Which orbitals give the best lower bound from a few operators: one C–N π bond and one lone pair of cyanogen with its C3–N4 bond stretched to 2.20 Å

Cyanogen (C₂N₂, SMILES N#CC#N, with its heavy atoms numbered from the left), with its C3–N4 bond stretched from 1.15 to 2.20 Å. We keep 4 electrons in 3 localized RHF/6-31G* orbitals, and freeze the other 22. Filled in the mean field: 1 = s(N4), 2 = π(C3–N4). Empty: 3 = π*(C3–N4).

Let a_p and b_p remove an up and a down electron from orbital p, and E_pq = a_p†a_q + b_p†b_q. Then H = Σ h_pq E_pq + ½ Σ (pq|rs) (E_pq E_rs − δ_qr E_ps) is defined by these rounded integrals, with h_pq = h_qp and (pq|rs) = (qp|rs) = (rs|pq). Any others are set to zero. That can drop small repulsion integrals, apart from their mean field, which we add to h. With that and the rounding, this H is only a model of the active space. Energies are in millihartree.
h11 = −2594, h22 = −1834, h33 = −1152, h23 = 400
(11|11) = 688, (11|22) = 551, (11|33) = 316, (22|22) = 493, (22|33) = 346, (33|33) = 497
(12|12) = 103, (13|13) = 28, (23|23) = 118
(11|23) = −170, (22|23) = −112, (33|23) = 71
(12|13) = −53

E₀ is the lowest energy of this finite-basis H for N↑ = 2 up and N↓ = 2 down electrons. Write u_p = a_p†a_p and d_p = b_p†b_p for the occupations. ⟨H⟩ is linear in the moments, the expectation values of normal-ordered products, which make up the reduced density matrices (RDMs). As H is real, we can take the state to be real, so that a product and its adjoint have the same moment. We also average every state over exchanging up and down, so that ⟨d1⟩ = ⟨u1⟩ and so on. Minimizing ⟨H⟩ over all values of the moments that meet a chosen set of necessary conditions is a semidefinite program, and gives a lower bound (the variational 2-RDM method, or bootstrap).

The N-representability conditions that we impose are:
- Sum rules: ⟨(N↑ − 2)X⟩ = ⟨(N↓ − 2)X⟩ = 0, where X is 1, a_p†a_q or b_p†b_q.
- Box bounds: a product of occupations has a moment between 0 and 1, and any other moment is within ±0.5.
- ⟨A†A⟩ ≥ 0 for each single operator A that is a product of one or two creators or annihilators.
- The square O†O has ⟨O†O⟩ ≥ 0 for every real combination O of the operators in a chosen basis, so that their moment matrix ⟨A†B⟩ is positive semidefinite. It has a block for each way of changing N↑ and N↓, up to exchanging them: a†a (with b†b and 1), a†b, aa, ba, a†a†, a†b†, a and a†. Complete blocks give the P (pair), Q (hole pair) and G (particle–hole) conditions. With only two holes, Q alone would already be exact.

This H is small enough to diagonalize, so we do that first. To make a trial state, we take the main kets of the exact lowest state, and optimize and round their amplitudes. This trial state, which we don't normalize, gives an upper bound. In its kets, pq creates the singlet pair a_p†b_q† + a_q†b_p†, and pp creates a_p†b_p†.
ψ = 100|11 22⟩ − 30|11 33⟩ + 19|11 23⟩ − |22 33⟩
Its energy is U ≈ −5712.709, and its correlation energy, counted from its first ket, is 36. The orbitals hold 2.00, 1.78 and 0.22 electrons. By the gap we mean U minus the lower bound, and by a gain or loss a rise or fall of the lower bound. We also solve with complete blocks beforehand, and use that bound and E₀ to judge our progress and decide when to stop.

We start with an empty basis. The bound is then −6928.

A complete block is the same condition in any orbitals, but a few operators are not, and nor are the box bounds. We add up to 10 operators in these orbitals, and then start again in atom-centred orbitals that span the same space. To set that budget, we made a first run in each set of orbitals, not shown here. Each could go past 9 operators while its gap was still large, but had to stop once it had 21 or more. They added 12 and 10 respectively. We took the smallest number, but at least 9. At each step we look for single operators or small groups that would rule out the current minimizer, and shortlist them, mainly by cheap estimates that use ψ. We try each candidate by solving again, and keep the one that raises the bound most per operator. Those that we show or work through are picked afterwards: the winner, and a sample that favours large gains and violations. Choices are made before rounding, and ties or very near ties are broken arbitrarily. Gains, losses and computed bounds follow from the rounded gaps, so a very small gain or loss shows as zero. Moments, matrix entries, weights and other diagnostics are each rounded from unrounded values, so they can disagree in the last digits, or show as zero when small. Numbers are computed in floating point unless they are called proved. Proved bounds are rounded outwards, and the windows between them come from the printed numbers, as do percentages. By the minimizer we mean the optimal moments, taken near their analytic centre if they aren't unique.

The dual solution is a certificate: it writes ⟨H⟩ as the bound plus nonnegative terms, such as weighted squares. A term's slack is its value in ψ, so the slacks add up to the gap and show where the bound, or ψ, falls short. In a tight certificate, an operator's square can therefore have a large weight only if the operator nearly annihilates ψ. A certificate's split into squares isn't unique, so squares that we quote in different places can come from different splits.

Step 1. The gap is 1215. We try 22 candidates, and show 9.
(a) The minimizer has ⟨d3a2†a3⟩ = −0.5 (−0.05 in ψ; coefficient 284 in ⟨H⟩, counting every term with this moment), ⟨u3⟩ = 0, ⟨u2d3⟩ = 0 and ⟨u3d3⟩ = 0. For O = a2†b3 − a3†b3,
⟨O†O⟩ = [⟨u3⟩ − ⟨u2d3⟩] + [⟨u3⟩ − ⟨u3d3⟩] + 2⟨d3a2†a3⟩ = 0.00 + 0.00 − 1.00 = −1.00, against 0.01 in ψ.
Adding a2†b3 and a3†b3 would constrain ⟨d3a2†a3⟩, whose box-bound term has slack 383. They gain 412.
(b) The minimizer has ⟨a1†b2†b1a2⟩ = −0.5 (0.00 in ψ; coefficient 206 in ⟨H⟩), ⟨a1†b2†b1a3⟩ = 0.5 (0.00 in ψ; coefficient −212 in ⟨H⟩), ⟨d1a2†a3⟩ = 0.5 (0.11 in ψ; coefficient −680 in ⟨H⟩), ⟨u1⟩ = 1, ⟨u2⟩ = 1, ⟨u1d2⟩ = 1, ⟨u1d3⟩ = 0 and ⟨a2†a3⟩ = −0.25. For O = a2†b1† − a3†b1† + 0.9 a1†b2†,
⟨O†O⟩ = 1.81[1 − ⟨u1⟩ − ⟨u2⟩ + ⟨u1d2⟩] + [1 − ⟨u1⟩ − ⟨u3⟩ + ⟨u1d3⟩] − 2[⟨d1a2†a3⟩ − ⟨a2†a3⟩] + 1.8⟨a1†b2†b1a2⟩ − 1.8⟨a1†b2†b1a3⟩ = 0.00 + 0.00 − 1.50 − 0.90 − 0.90 = −3.30, against 0 in ψ.
Adding a1†b2†, a2†b1† and a3†b1† would constrain ⟨a1†b2†b1a3⟩, ⟨a1†b2†b1a2⟩ and ⟨d1a2†a3⟩, whose box-bound terms have slack 106 + 103 + 44 = 253. They gain 382.
(c) The minimizer has ⟨a2†b3†b2a3⟩ = −0.5 (0.03 in ψ; coefficient 236 in ⟨H⟩) and ⟨u2u3⟩ = 0. For O = a2†a3 + 0.7 b2†b3 + 0.7 d3,
⟨O†O⟩ = 1.49[⟨u3⟩ − ⟨u2u3⟩] + 0.49⟨u3⟩ + 1.4⟨a2†b3†b2a3⟩ + 1.4⟨d3a2†a3⟩ = 0.00 + 0.00 − 0.70 − 0.70 = −1.40, against 0.19 in ψ.
Adding a2†a3, b2†b3 and d3 would constrain ⟨d3a2†a3⟩ and ⟨a2†b3†b2a3⟩, whose box-bound terms have slack 383 + 125 = 508. They gain 242.
Gains from other candidates: u3 and b2†b3 → 140; b2a2, b3a2 and b3a3 → 568; b3a2, b2a3 and b3a3 → 543; b3a2 and b3a3 → 412; b2a3 and b3a3 → 412; a1†b2†, a1†b3† and a2†b1† → 382.
We keep a2†b3 and a3†b3.

In tables, O combines the new operators, and perhaps some already in the basis, so that its square has a negative average at the minimizer.

Step 2. The gap is 803. We try 22 candidates, and show 10.
The off-diagonal moments that lower the minimizer's energy most, relative to ψ, are ⟨a2†a3⟩ = −0.14 (0.11 in ψ; coefficient 1600 in ⟨H⟩), ⟨d1a2†a3⟩ = 0.5 (0.11 in ψ; coefficient −680 in ⟨H⟩), ⟨a2†b3†b2a3⟩ = −0.5 (0.03 in ψ; coefficient 236 in ⟨H⟩) and ⟨a1†b2†b1a3⟩ = 0.5 (0.00 in ψ; coefficient −212 in ⟨H⟩).
add | O | ⟨O†O⟩ | in ψ | gain
a1†a2, b2†b1 | a1†a2 + 0.6 b2†b1 | −0.38 | 0.042 | 97
a1†a3, b1†b2 | a1†a3 − b1†b2 | −1.0 | <0.01 | 106
a1†a3, b2†b1 | a1†a3 − 0.6 b2†b1 | −0.38 | 0.037 | 99
a1†b1 | a1†b1 + 0.8 a2†b3 | −0.67 | 0.050 | 133
a3†b2 | a3†b2 − 0.8 a2†b3 | −0.67 | 0.50 | 93
a1†b1†, a3†b2† | a1†b1† − 0.7 a3†b2† | −0.51 | 0.013 | 103
a1†b2†, a1†b3† | a1†b2† − a1†b3† | −1.3 | 0 | 127
a1†b2†, a1†b3†, a2†b1† | a1†b2† − a1†b3† + 0.9 a2†b1† | −3.1 | 0 | 336
a1†b2†, a2†b1†, a3†b1† | a2†b1† − a3†b1† + 0.9 a1†b2† | −3.1 | 0 | 336
a1†b3†, a2†b1† | a1†b3† − a2†b1† | −1.0 | 0 | 106
We keep a1†b1, which flips the spin in s(N4).

Step 3. The gap is 670. We try 22 candidates, and show 10.
Terms with most slack, taking at most one from each block: 236(0.5 + ⟨a2†b3†b2a3⟩) has 125; 212(0.5 − ⟨a1†b1†b3a2⟩) has 106; 206(0.5 + ⟨a1†b1†b2a2⟩) has 104.
(a) The minimizer has ⟨u2⟩ = 0.40 (0.89 in ψ), ⟨a1†b2†b1a2⟩ = −0.5 (0.00 in ψ; coefficient 206 in ⟨H⟩), ⟨a1†b1†b2a2⟩ = −0.5 (0.00 in ψ; coefficient 206 in ⟨H⟩), ⟨u1⟩ = 1.00 and ⟨u1u2⟩ = 0.40. For O = a1†a2 + 0.8 b1†b2 + 0.4 b2†b1,
⟨O†O⟩ = 1.64[⟨u2⟩ − ⟨u1u2⟩] + 0.16[⟨u1⟩ − ⟨u1u2⟩] + 1.6⟨a1†b2†b1a2⟩ + 0.8⟨a1†b1†b2a2⟩ = 0.00 + 0.10 − 0.80 − 0.40 = −1.10, against 0.02 in ψ.
Adding a1†a2, b1†b2 and b2†b1 would constrain ⟨a1†b1†b2a2⟩ and ⟨a1†b2†b1a2⟩, whose box-bound terms have slack 104 + 103 = 207. They gain 195.
(b) The minimizer has ⟨u1d1⟩ = 1.00 and ⟨u2d2⟩ = 0.00. For O = a1†b1 − 0.7 a2†b2,
⟨O†O⟩ = [⟨u1⟩ − ⟨u1d1⟩] + 0.49[⟨u2⟩ − ⟨u2d2⟩] + 1.4⟨a1†b2†b1a2⟩ = 0.00 + 0.20 − 0.70 = −0.50, against 0.015 in ψ.
Adding a2†b2 would constrain ⟨a2†b3†b2a3⟩, ⟨a1†b2†b1a2⟩ and ⟨d2a2†a3⟩, whose box-bound terms have slack 125 + 103 + 78 = 306. It gains 143.
Gains from other candidates: a1†a2 and b2†b1 → 92; a1†a3 and b2†b1 → 94; a3†b2 → 94; b2a2, b3a2 and b2a3 → 81; a1†b1† and a3†b2† → 104; a1†b2† and a1†b3† → 128; a1†b2† and a2†b1† → 103; a1†b2†, a2†b1† and a3†b1† → 231.
We keep a2†b2, which flips the spin in π(C3–N4).

Step 4. The gap is 527. We try 22 candidates, and show 9.
(a) The minimizer has ⟨u2d3⟩ = 0.39 (0.03 in ψ), ⟨u2⟩ = 0.39 (0.89 in ψ), ⟨a2†b2†b3a3⟩ = −0.5 (−0.26 in ψ; coefficient 236 in ⟨H⟩) and ⟨u3⟩ = 0.61. For O = a3†b2 − 0.8 a2†b3,
⟨O†O⟩ = [⟨u2⟩ − ⟨u2d3⟩] + 0.64[⟨u3⟩ − ⟨u2d3⟩] + 1.6⟨a2†b2†b3a3⟩ = 0.00 + 0.14 − 0.80 = −0.66, against 0.50 in ψ.
Adding a3†b2 would constrain ⟨a2†b2†b3a3⟩ and ⟨d2a2†a3⟩, whose box-bound terms have slack 57 + 3 = 60. It gains 113.
(b) The minimizer has ⟨u2d2⟩ = 0.00 (0.86 in ψ) and ⟨u3d3⟩ = 0.22. For O = b2a2 + 0.8 b3a3,
⟨O†O⟩ = ⟨u2d2⟩ + 0.64⟨u3d3⟩ + 1.6⟨a2†b2†b3a3⟩ = 0.00 + 0.14 − 0.80 = −0.66, against 0.50 in ψ.
Adding b2a2 and b3a3 would constrain ⟨a2†b2†b3a3⟩, whose box-bound term has slack 57. They gain 103.
(c) The minimizer has ⟨a2†a3⟩ = −0.21 (0.11 in ψ; coefficient 1600 in ⟨H⟩), ⟨d1a2†a3⟩ = 0.38 (0.11 in ψ; coefficient −680 in ⟨H⟩), ⟨u1⟩ = 1.00, ⟨u1d2⟩ = 0.39 and ⟨u1d3⟩ = 0.61. For O = a2†b1† − a3†b1†,
⟨O†O⟩ = [1 − ⟨u1⟩ − ⟨u2⟩ + ⟨u1d2⟩] + [1 − ⟨u1⟩ − ⟨u3⟩ + ⟨u1d3⟩] − 2[⟨d1a2†a3⟩ − ⟨a2†a3⟩] = 0.00 + 0.00 − 1.18 = −1.18, against 0 in ψ.
Adding a2†b1† and a3†b1† gains 206.
Gains from other candidates: a2†a1 and b1†b3 → 96; a3†a1 and b1†b2 → 99; a1†b2 and a1†b3 → 206; a1†b1†, a2†b2† and a3†b3† → 233; a1†b1† and a3†b2† → 104; a1†b2† and a1†b3† → 206.
We keep a3†b2, which moves an electron from π(C3–N4) to π*(C3–N4) and flips its spin. The new certificate has a3†b2 in the square of a3†b2 − 0.56 a2†b3 − 0.18 a2†b2 − 0.17 a3†b3 + …, with weight 212, and its cross terms with a3†b2 supply all of the coefficient 236 of ⟨a2†b2†b3a3⟩ in ⟨H⟩.

Step 5. The gap is 414. We try 22 candidates, and show 10.
Terms with most slack: the square of a3†b2 − 0.7 a2†b2 + 0.34 a1†b1 − 0.3 a3†b3 + … with weight 153 has 177; 212(0.5 − ⟨a1†b1†b3a2⟩) has 106; 206(0.5 + ⟨a1†b1†b2a2⟩) has 104.
(a) The minimizer has ⟨d1a2†a3⟩ = 0.48 (0.11 in ψ; coefficient −680 in ⟨H⟩), ⟨u1d3⟩ = 0.50 (0.11 in ψ), ⟨u2⟩ = 0.50 (0.89 in ψ), ⟨u3⟩ = 0.50, ⟨u1d2⟩ = 0.50 and ⟨a2†a3⟩ = 0. For O = a1†b2 + a1†b3,
⟨O†O⟩ = [⟨u2⟩ − ⟨u1d2⟩] + [⟨u3⟩ − ⟨u1d3⟩] + 2[⟨a2†a3⟩ − ⟨d1a2†a3⟩] = 0.00 + 0.00 − 0.96 = −0.96, against less than 0.01 in ψ.
Adding a1†b2 and a1†b3 gains 177, though neither helps alone.
(b) The minimizer has ⟨u1⟩ = 1.00. For O = a2†b1† − a3†b1†,
⟨O†O⟩ = [1 − ⟨u1⟩ − ⟨u2⟩ + ⟨u1d2⟩] + [1 − ⟨u1⟩ − ⟨u3⟩ + ⟨u1d3⟩] − 2[⟨d1a2†a3⟩ − ⟨a2†a3⟩] = 0.00 + 0.00 − 0.96 = −0.96, against 0 in ψ.
Adding a2†b1† and a3†b1† gains 177.
(c) For O = a1†b2† − a1†b3†,
⟨O†O⟩ = [1 − ⟨u1⟩ − ⟨u2⟩ + ⟨u1d2⟩] + [1 − ⟨u1⟩ − ⟨u3⟩ + ⟨u1d3⟩] − 2[⟨d1a2†a3⟩ − ⟨a2†a3⟩] = 0.00 + 0.00 − 0.96 = −0.96, against 0 in ψ.
Adding a1†b2† and a1†b3† gains 177.
Gains from other candidates: a1†a3 and b2†b1 → 97; a3†a1 and b1†b2 → 97; a1†b3 and a3†b1 → 28; b1a1, b2a2 and b3a3 → 61; b1a1, b3a2 and b2a3 → 91; a1†b1† and a2†b3† → 105; a1†b1† and a3†b2† → 105.
We keep a1†b2 and a1†b3. Since a1†b2 puts an electron into the nearly full s(N4), it nearly annihilates ψ, and its square averages to only 0.0001 there. The new certificate has a1†b2 in the square of a1†b3 + 0.88 a1†b2, with weight 292, and its cross terms with a1†b2 supply −515 of the coefficient −680 of ⟨d1a2†a3⟩ in ⟨H⟩.

Steps 6 and 7, showing only what we keep:
step | gap | add | O | ⟨O†O⟩ | in ψ | gain
6 | 236.9 | a2†b1 | a1†b2 − 0.9 a2†b1 | −0.81 | 0.093 | 205.3
7 | 31.6 | a3†b1 | a1†b3 − 0.5 a3†b1 | −0.28 | 0.21 | 26.4

With 9 operators added, the bound is −5717.86 and the gap is 5.15. We stop here, because our budget has room for only 1 more operator, and we find no candidate that fits.

For a proof in whole numbers, we take the conditions that we chose, and leave out operators or split blocks wherever that loses little. We then search for whole numbers near their sum-of-squares certificate for 2⟨H⟩, by lattice reduction and simulated annealing, having found nothing good enough for ⟨H⟩. Each Gram matrix Z below is given by its lower triangle. It is positive semidefinite, since in Gaussian elimination every pivot is positive, and so Σ Z_AB ⟨A†B⟩ ≥ 0.

a2†b3: 1161
a1†b1: 372 932
a3†b3: −571 −56 442
a2†b2: 165 −206 −236 204
a3†b2: −236 −160 45 41 81
Pivots: 1161, 813, 141, 5.5, 0.44

a1†b3: 2503
a1†b2: 438 1241
a2†b1: 246 −206 78
a3†b1: −56 −34 0 2
Pivots: 2503, 1164, 0.55, 0.05

Sum rules: (N↑ − 2)(−5706 + 1016 u1 + 776 u2 − 936 a2†a3 + 136 u3 + 2333 d1 + 1190 d2 − 484 b2†b3 + 1436 d3)
Subtract the averages of all these from 2⟨H⟩. For example, these coefficients of 2⟨H⟩ split as follows:
⟨a2†a3⟩: 3200 = 1296 (a†b) + 1904 (sum rules)
⟨u1a2†a3⟩: −936 = −936 (sum rules)
⟨d1a2†a3⟩: −1360 = −876 (a†b) − 484 (sum rules)
⟨a1†b1†b2a2⟩: 412 = 412 (a†b)
⟨a1†b1†b3a2⟩: −424 = −424 (a†b)
⟨a1†b1†b3a3⟩: 112 = 112 (a†b)
⟨d2a2†a3⟩: −896 = −412 (a†b) − 484 (sum rules)
⟨a2†b3†b2a3⟩: 472 = 472 (a†b)
⟨a2†b2†b3a3⟩: 472 = 472 (a†b)
⟨d3a2†a3⟩: 568 = 1052 (a†b) − 484 (sum rules)
The remainder is −11412 − 25⟨u1d1⟩, which by the box bounds is at least −11437.
So E₀ ≥ −11437/2. The computed bound was −5717.86, so this shorter proof gives up 0.64.

With the trial state, we have proved −5718.50 ≤ E₀ ≤ −5712.70, a window of 5.80, or 16% of ψ's correlation energy. Our earlier diagonalization gave E₀ ≈ −5712.72, so the lower bound is off by 5.78 and the upper by 0.02.

Now take atom-centred orbitals. In terms of the first set of orbitals χ, they are:
1 = s(N4) ≈ χ1
2 = p(C3) ≈ 0.44χ2 + 0.90χ3
3 = p(N4) ≈ 0.90χ2 − 0.44χ3
The integrals are rounded afresh, so E₀ may change a little:
h11 = −2594, h22 = −969, h33 = −2018, h23 = −26
(11|11) = 688, (11|22) = 227, (11|33) = 640, (22|22) = 579, (22|33) = 230, (33|33) = 642
(13|13) = 131, (23|23) = 2
(11|23) = −11, (22|23) = −16, (33|23) = −11
(12|13) = −3

As before, we first diagonalize H, solve with complete blocks, and make a trial state:
ψ = 50|11 23⟩ + 47|11 33⟩ + 8|11 22⟩ − |22 33⟩
Its energy is U ≈ −5714.525. The orbitals hold 2.00, 0.71 and 1.30 electrons, each rounded separately.

With the same starting basis, the bound is −6054.

Step 1. The gap is 339. We try 22 candidates, and show 9.
Terms with most slack: 262(0.5 + ⟨a1†b3†b1a3⟩) has 131; 262(0.5 + ⟨a1†b1†b3a3⟩) has 131.
Off the diagonal, the energy is lowered most by ⟨a1†b3†b1a3⟩ = −0.5 (0.00 in ψ; coefficient 262 in ⟨H⟩), ⟨a1†b1†b3a3⟩ = −0.5 (0.00 in ψ; coefficient 262 in ⟨H⟩) and ⟨d2a2†a3⟩ = 0.5 (0.05 in ψ; coefficient −64 in ⟨H⟩).
add | O | ⟨O†O⟩ | in ψ | gain
a1†a2, a1†a3, b1†b3, b3†b1 | b1†b3 − 0.9 a1†a2 + 0.9 a1†a3 + 0.6 b3†b1 | −2.7 | 0.12 | 265
a1†a3, b1†b2 | a1†a3 − b1†b2 | −1.0 | <0.01 | 6
a1†a3, b1†b3 | a1†a3 + b1†b3 | −1.0 | <0.01 | 130
a3†a1, b1†b3 | b1†b3 + 0.6 a3†a1 | −0.42 | 0.13 | 123
a1†b1, a3†b2 | a1†b1 + a3†b2 | −1.0 | 0.01 | 6
b2a2, b3a2, b2a3, b3a3 | b2a2 + 0.8 b3a3 − 0.7 b3a2 − 0.7 b2a3 | −2.8 | 0.08 | 49
b2a2, b2a3 | b2a2 − 0.6 b2a3 | −0.42 | 0.067 | 9
a1†b1†, a3†b3† | a1†b1† + a3†b3† | −1.0 | 0.01 | 130
a1†b3†, a3†b1† | a1†b3† + a3†b1† | −1.0 | 0 | 130
We keep a1†a2, a1†a3, b1†b3 and b3†b1.

Step 2. The gap is 73.6. We try 22 candidates, and show 10.
(a) The minimizer has ⟨a2†b2†b3a3⟩ = −0.5 (0.05 in ψ; coefficient 4 in ⟨H⟩), ⟨d2a2†a3⟩ = 0.5 (0.05 in ψ; coefficient −64 in ⟨H⟩), ⟨u2d2⟩ = 0, ⟨u2d3⟩ = 0.5, ⟨u3d3⟩ = 0.02 and ⟨d3a2†a3⟩ = 0.25. For O = b2a2 + 0.9 b3a3 − 0.6 b2a3,
⟨O†O⟩ = ⟨u2d2⟩ + 0.81⟨u3d3⟩ + 0.36⟨u2d3⟩ + 1.8⟨a2†b2†b3a3⟩ − 1.2⟨d2a2†a3⟩ − 1.08⟨d3a2†a3⟩ = 0.00 + 0.02 + 0.18 − 0.90 − 0.60 − 0.27 = −1.57, against 0.06 in ψ.
Adding b2a2, b2a3 and b3a3 would constrain ⟨d2a2†a3⟩ and ⟨a2†b2†b3a3⟩, whose box-bound terms have slack 9 + 2 = 11. They gain 45.7.
(b) The minimizer has ⟨u2⟩ = 0.5, ⟨u3⟩ = 0.51 and ⟨a2†a3⟩ = 0.5. For O = a3†b2 − 0.8 a2†b3 + 0.4 a2†b2,
⟨O†O⟩ = [⟨u2⟩ − ⟨u2d3⟩] + 0.64[⟨u3⟩ − ⟨u2d3⟩] + 0.16[⟨u2⟩ − ⟨u2d2⟩] + 1.6⟨a2†b2†b3a3⟩ − 0.8⟨d2a2†a3⟩ − 0.64[⟨a2†a3⟩ − ⟨d2a2†a3⟩] = 0.00 + 0.01 + 0.08 − 0.80 − 0.40 + 0.00 = −1.11, against 0.09 in ψ.
Adding a2†b2, a2†b3 and a3†b2 would constrain ⟨a2†a3⟩, ⟨d2a2†a3⟩ and ⟨a2†b2†b3a3⟩, whose box-bound terms have slack 14 + 9 + 2 = 25. They gain 63.7.
(c) The minimizer has ⟨u3d3⟩ = 0.02 (0.30 in ψ) and ⟨a1†b1†b3a3⟩ = −0.06 (0.00 in ψ; coefficient 262 in ⟨H⟩). For A = a1†b1† and B = a3†b3†,
⟨A†A⟩ = 1 − 2⟨u1⟩ + ⟨u1d1⟩ = 0
⟨A†B⟩ = ⟨a1†b1†b3a3⟩ = −0.061, ⟨B†B⟩ = 1 − 2⟨u3⟩ + ⟨u3d3⟩ = 0
So O = A + B has ⟨O†O⟩ = −0.12, against 0.007 in ψ.
Adding a1†b1† and a3†b3† gains 8.1.
Gains from other candidates: a3†a2, d2 and b2†b3 → 4.1; a2†b2 and a3†b2 → 10.0; a2†b3 and a3†b2 → 2.0; a2†b3, a3†b2 and a3†b3 → 55.6; b2a2, b3a2 and b3a3 → 45.7; b2a2 and b2a3 → 10.0; a2†b2† and a3†b3† → 2.0.
We keep a2†b2, a2†b3 and a3†b2. The operator a2†b2 − 0.7 a2†b3 takes an electron from the combination of orbitals φ2 − 0.7φ3 (where φ_p is orbital p), which holds only 0.09 down electrons. So its square averages to only 0.040 in ψ, against 0.34 for a2†b2 alone. The new certificate has a2†b2 in the square of a3†b2 + 0.97 a2†b2 − 0.92 a2†b3, with weight 126, and its cross terms with a2†b2 supply −20 of the coefficient −64 of ⟨d2a2†a3⟩ in ⟨H⟩.

Step 3. The gap is 9.88. We try 22 candidates, and show 10.
Slack in each block or other part of the certificate, leaving out any that rounds to zero: box bounds 3.4, single operators 0.1, a†a 6.3, a†b 0.1.
Terms with most slack: the square of a1†a3 + 0.14 b1†b3 + 0.14 b3†b1 − 0.05 a1†a2 with weight 934 has 6.2; 4.0(0.5 + ⟨a2†b3†b2a3⟩) has 3.4.
(a) The minimizer has ⟨a2†b3†b2a3⟩ = −0.5 (0.34 in ψ; coefficient 4 in ⟨H⟩), ⟨u2d3⟩ = 0.36, ⟨u3d3⟩ = 0.29 and ⟨d3a2†a3⟩ = 0.35. For O = b3a2 + b2a3 − 0.9 b3a3,
⟨O†O⟩ = 2⟨u2d3⟩ + 0.81⟨u3d3⟩ + 2⟨a2†b3†b2a3⟩ − 3.6⟨d3a2†a3⟩ = 0.72 + 0.23 − 1.00 − 1.26 = −1.31, against 0.46 in ψ.
Adding b3a2, b2a3 and b3a3 gains 1.54.
(b) The minimizer has ⟨u2⟩ = 0.37, ⟨u3⟩ = 0.64, ⟨u2d2⟩ = 0.01, ⟨a2†a3⟩ = 0.37 and ⟨d2a2†a3⟩ = 0.06. For O = a2†b2 − a3†b3 − 0.9 a2†b3,
⟨O†O⟩ = [⟨u2⟩ − ⟨u2d2⟩] + [⟨u3⟩ − ⟨u3d3⟩] + 0.81[⟨u3⟩ − ⟨u2d3⟩] + 2⟨a2†b3†b2a3⟩ − 1.8[⟨a2†a3⟩ − ⟨d2a2†a3⟩] − 1.8⟨d3a2†a3⟩ = 0.36 + 0.35 + 0.23 − 1.00 − 0.56 − 0.63 = −1.25, against 0.46 in ψ.
Adding a3†b3 gains 4.17.
Gains from other candidates: the constant, a2†a3 and b2†b3 → 0.59; a3†a2, u3 and b3†b2 → 1.59; a3†a2 and b3†b2 → 0.55; a3†a2, b3†b2 and d3 → 1.59; b3a2 and b2a3 → 0.56; b2a3 and b3a3 → 0.00; a1†b1† and a3†b3† → 6.46; a2†b1† and a3†b1† → 0.00.
We keep a3†b3, which flips the spin in p(N4). The operator a3†b3 + 0.7 a2†b3 puts an electron into the combination of orbitals φ3 + 0.7φ2, which already holds 0.91 up electrons. So its square averages to only 0.040 in ψ, against 0.34 for a3†b3 alone. The new certificate has a3†b3 in the square of a3†b3 + 0.96 a2†b3 − 0.96 a3†b2 − 0.017 a2†b2, with weight 116, and its cross terms with a3†b3 supply all of the coefficient 4 of ⟨a2†b3†b2a3⟩ in ⟨H⟩.

If a square averages to −v at the minimizer, forcing it up to zero should raise the bound by about kv²/2, where k is its stiffness. A new operator often gains more than that, since it allows other squares too. One extra solve gives the stiffness of every square: 1/k = gᵀ(∇²Φ)⁻¹g, where g is the gradient of that average with respect to the independent moments, and Φ = −μ Σ log det is the interior-point solver's barrier, summed over the blocks and scalar inequalities, at the central path's point with μ = gap/200. These estimates can be a poor guide, so we leave them out at steps where box bounds account for much of the gap, and out of a step's table, or its set of worked examples, if that has an estimate far above the gap.

Step 4. The gap is 5.71. We try 11 candidates, and show 5.
Slack by part: single operators 0.1, a†a 5.5, a†b 0.1.
add | lowest eigenvector of the enlarged matrix | eigenvalue −v | eigenvector's square in ψ | k | kv²/2 | gain
a2†a1, a3†a1 | 0.9 b1†b3 + 0.3 a3†a1 + 0.2 a2†a1 + 0.1 a1†a3 + … | −0.0069 | 0.011 | 10000 | 0.24 | 1.21
b2†b1 | 0.9 a1†a3 + 0.3 b3†b1 + 0.2 b2†b1 + 0.05 b1†b3 + … | −0.0069 | 0.011 | 1100 | 0.03 | 1.09
a1†b1†, a3†b3† | 0.7 a1†b1† + 0.7 a3†b3† | −0.040 | 0.0029 | 5900 | 4.7 | 5.67
a2†b2†, a2†b3† | 0.7 a2†b2† + 0.7 a2†b3† | −0.0031 | 0.00046 | 130000 | 0.62 | 0.50
a2†b2†, a3†b2† | 0.7 a2†b2† + 0.7 a3†b2† | −0.0031 | 0.00046 | 130000 | 0.62 | 0.50
We keep a1†b1† and a3†b3†.

With 10 operators added, the bound is −5714.567 and the gap is 0.042.

For a proof in whole numbers, we take the conditions that we chose, and leave out operators or split blocks wherever that loses little. We then search for whole numbers near their sum-of-squares certificate for 10⟨H⟩, by lattice reduction and simulated annealing. Each Gram matrix Z below is given by its lower triangle. It is positive semidefinite, since in Gaussian elimination every pivot is positive, and so Σ Z_AB ⟨A†B⟩ ≥ 0.

a1†a2: 3960
a1†a3: −885 1661
b1†b3: −60 1310 1391
b3†b1: −60 16 0 1
Pivots: 3960, 1463, 241, 0.04

a3†b2: 7469
a2†b3: −20 1186
a2†b2: 990 −890 975
a3†b3: −230 230 −20 236
Pivots: 7469, 1186, 180, 0.14

a1†b1†: 10183
a3†b3†: 1294 166
Pivots: 10183, 1.6

Single squares, with |O|² = O†O: 8535|a1†b3†|²
Sum rules: (N↑ − 2)(−18463 + 8709 u1 − 209 u2 − 2090 a2†a3 + 4524 u3 − 2225 d1 + 6765 d2 − 440 b2†b3 + 6490 d3)
Subtract the averages of all these from 10⟨H⟩. For example, these coefficients of 10⟨H⟩ split as follows:
⟨a2†a3⟩: −1040 = −1770 (a†a) − 2240 (a†b) + 2970 (sum rules)
⟨u1a2†a3⟩: −320 = 1770 (a†a) − 2090 (sum rules)
⟨d1a2†a3⟩: −440 = −440 (sum rules)
⟨d2a2†a3⟩: −640 = −200 (a†b) − 440 (sum rules)
⟨d3a2†a3⟩: −440 = −440 (sum rules)
The remainder is −55810 − 258⟨u1⟩ − 1078⟨u1d1⟩ + 245⟨u2u3⟩, which by the box bounds is at least −57146.
So E₀ ≥ −57146/10. The computed bound was −5714.567, so this shorter proof gives up 0.033.

With the trial state, we have proved −5714.600 ≤ E₀ ≤ −5714.525, a window of 0.075. Our earlier diagonalization gave E₀ ≈ −5714.546, so the lower bound is off by 0.054 and the upper by 0.021.

Each set of orbitals has its own trial state, and complete blocks would leave them gaps of 0.013 and 0.021. So to compare them, we give how far each gap is above that:
operators added, at most | localized orbitals | atom-centred orbitals
0 | 1215 | 339
2 | 803 | 339
4 | 527 | 73.6
6 | 414 | 73.6
8 | 31.6 | 5.69
10 | 5.14 | 0.021
The search in localized orbitals stopped at 9 operators, so its column can't improve beyond that.